Sum-rule bounds on the polarizability of AuCN

AuCN is linear, in the order Au–C–N along z. It has Au–C = 1.94 Å and C–N = 1.16 Å. Ĥ is the Coulomb Hamiltonian of 6 electrons (26 more are frozen) in 6 orbitals: 3π⁴ 8σ² of Hartree–Fock (RHF) in def2-TZVPD (whose core potential replaces a further 60 electrons, not counted in the labels), and the 3 virtual combinations spanning their coupled response to an electric field along z. Its rounded integrals define a finite-basis problem, not the continuum one. Energies are in Eh, with totals counted from E(RHF) = −227.126 Eh. The Fock levels are 3π −0.429, 8σ −0.429, v₁ 0.031 and v₂ 0.168. Percentages are uncertified weights of vectors in excitations i → a of the RHF determinant (only the largest are listed).

ψ is the lowest of 55 ¹A₁ states (in C₂v). An excited state n, at ω above it, has strength s = |⟨n|Z|ψ⟩|², where Z sums the electrons' coordinates. Bound α_zz = 2Σs/ω in atomic units, from the sums m_k = Σsωᵏ, which are expectation values in ψ, and a sharp floor under ω. Bounds are rounded outwards. Widths are taken from the printed bounds; other table entries, intermediate steps and diagnostics use unrounded values.

Z takes ψ into 54 excited ¹A₁ states, as 78% 3π → v₂ and 19% 8σ → v₁. The lowest (98% 8σ → v₁) has ω ≥ Δ = 0.212. Both ψ and Δ come from an untimed diagonalization, and are then verified. The sums are m₀ = 6.64934, m₁ = 2.68692, m₂ = 1.15752 and m₃ = 0.521007. Putting every ω at Δ gives Unsöld's α_zz ≤ 2m₀/Δ = 13.299/0.212 ≈ 62.8. The mean is a₁ = m₁/m₀ = 0.40409, so by convexity α_zz ≥ 13.299/0.40409 ≈ 32.9. With the variance b₁² = m₂/m₀ − a₁² ≈ 0.01079, the worst case is a 2×2 matrix with elements a₁, b₁ and a* that has one level at Δ. That needs a* = 0.212 + 0.01079/(0.40409 − 0.212) ≈ 0.2682, so α_zz ≤ 13.299/(0.40409 − 0.01079/0.2682) ≈ 36.6. From m₃ the true element is a₂ ≈ 0.3381, and 13.299/(0.40409 − 0.01079/0.3381) ≈ 35.73 is a lower bound again. In general the sums through m_2k fix k Lanczos steps, and α_zz = 2m₀/(a₁ − b₁²/(a₂ − b₂²/…)). As the derivatives of 1/ω alternate in sign, this is too low when cut off after a_k (Gauss), and too high when closed by the a* that puts a pole at Δ (Radau):
k | a_k | b_k | a* | α_zz ≥ | ≤ | width/middle
1 | 0.4041 | 0.1039 | 0.2682 | 32.9 | 36.6 | 11%
2 | 0.3381 | 0.2191 | 0.8989 | 35.73 | 36.32 | 1.6%
3 | 1.121 | 0.4431 | 1.096 | 36.18 | 36.29 | 0.30%
4 | 1.283 | 0.4436 | 1.268 | 36.268 | 36.283 | 0.041%
5 | 1.673 | 0.3900 | 0.5878 | 36.2788 | 36.2811 | 0.0063%

The 5 steps take 0.3 ms. At k = 2, Gauss puts the rounded strengths 2.318 at 0.262 and 4.331 at 0.480, and Radau 1.395 at 0.212, 5.230 at 0.453 and 0.024 at 0.976. The uncertified spectrum's main lines are 1.38 at 0.213 (98% 8σ → v₁), 5.10 at 0.448 (95% 3π → v₂) and 0.0826 at 0.539 (98% 3π 8σ → v₁ v₂). Radau's pole at Δ gives 36% of its bound, and the real level 36% of α_zz. The upper side has 6.5% of the unrounded slack. The oscillator strengths sum to 2m₁ = 5.37, against 6 active electrons.

For comparison, coupled Hartree–Fock with all explicit electrons and all of def2-TZVPD gives α_zz = 52.1 (uncertified). At a frequency ν < 0.212, 2/ω becomes 1/(ω − ν) + 1/(ω + ν). At k = 5, the ν² coefficient of α_zz lies in [401.47, 402.04], and α_zz(ν) in:
ν | k = 1 | k = 2 | k = 5
0.064 | [33.7, 38.5] | [37.18, 38.11] | [38.0498, 38.0552]
0.13 | [36.7, 47.1] | [42.9, 46.4] | [46.125, 46.168]
0.19 | [42.2, 99.1] | [58.6, 95.0] | [92.2, 93.9]

Changing Au–C from 1.94 Å, with new orbitals:
Au–C | Δ | m₀ | a₁ | b₁ | α_zz at k = 1 | at k = 5
1.70 Å | 0.199 | 7.609 | 0.3922 | 0.103 | [38.8, 43.4] | [43.0662, 43.0679]
2.30 Å | 0.233 | 6.387 | 0.3958 | 0.135 | [32.2, 37.3] | [36.9192, 36.9210]
2.60 Å | 0.212 | 7.296 | 0.3572 | 0.165 | [40.8, 50.5] | [50.1145, 50.1168]
3.10 Å | 0.142 | 9.083 | 0.2796 | 0.201 | [64.9, 97.3] | [96.708, 96.722]

So α_zz is lower at 1.94 Å than at any other value shown.